Proving the ground-state spin of a wheel with 6 spokes as the repulsion varies

The seven sites have one orbital each, and the 12 bonds are 1–2–…–7, 1–6, 1–7, 2–7, 3–7, 4–7 and 5–7. The Hamiltonian is H = −t Σ hᵢⱼ + U Σ nᵢ↑nᵢ↓, where hᵢⱼ = Σσ (c†ᵢσ cⱼσ + h.c.) hops along a bond. Here t = 1, so energies are in units of t.

E(S) is the finite model's lowest energy with eight electrons and total spin S. Which spin is lowest at each point of 1.5 ≤ U ≤ 4?

Lower bounds are rounded down, intervals where the spin is proved are rounded inwards, and those that contain a crossing outwards. Percentages come from the printed intervals.

The one-electron levels are −3.646, −1 (twice), 1 (twice), 1.646 and 2, so eight free electrons leave an open shell, with two in the two orbitals at 1. Values on a grid prove nothing in between, but each E is a minimum of functions linear in U, and so is concave. It therefore lies above the chord through any two lower bounds, between their points, and below the straight line ⟨H(U)⟩ of any one trial state, whose slope is that state's number of doubly occupied sites. The lower bounds below come from verified Cholesky factorizations (the numbers of multiplets are 490 for S = 0 and 588 for S = 1; 0.6 s in all), and the lines from the lowest state at each point, rounded upwards.

U | E(0) ≥ | line above E(0) | E(1) ≥ | line above E(1) | other spins ≥
1.5 | −6.0658 | −8.9506 + 1.9233U | −6.1633 | −9.113 + 1.9666U | −4.1844
2.5 | −4.2721 | −8.4737 + 1.6807U | −4.2825 | −8.7651 + 1.7931U | −2.6917
2.6 | −4.1050 | −8.4247 + 1.6615U | −4.1041 | −8.7197 + 1.7753U | −2.5492
3 | −3.4547 | −8.2303 + 1.5919U | −3.4082 | −8.521 + 1.7044U | −1.9912
4 | −1.9346 | −7.758 + 1.4559U | −1.7896 | −7.9349 + 1.5364U | −0.6709

The lines above E(0) from U = 3 and 4 meet at U ≈ 3.47279, at a height of −2.7020. The nearest rival chord, under E(1), is at −2.6429 there and clears both ends too, so S = 0 on that whole interval. Between U = 2.5 and 2.6, the chord under E(0) minus the line −8.7651 + 1.7931U above E(1) goes from 0.01025 to −0.00196, which gives S = 1 from 2.5 up to 2.583. Between U = 3 and 2.6, the chord under E(1) minus the line −8.2303 + 1.5919U above E(0) goes from 0.0464 to −0.01274, which gives S = 0 from 3 down to 2.687. The points were chosen one at a time, each near the middle of a long stretch that was still open. Using every interval's chords and the lines from its two ends, they decide this much:

point added | proved | share of the range left open
1.5 and 4 | S = 1 on (1.5, 1.8); S = 0 on (3.51, 4) | 68%
3 | S = 1 on (1.5, 1.93); S = 0 on (2.82, 4) | 36%
2.5 | S = 1 on (1.5, 2.56); S = 0 on (2.66, 4) | 4.0%
2.6 | S = 1 on (1.5, 2.5896); S = 0 on (2.5943, 4) | 0.19%

The triplet and the singlet cross somewhere in 2.5896 ≤ U ≤ 2.5943. At U = 2.6 their lines' slopes are 1.7753 and 1.6615, so raising U favours the singlet.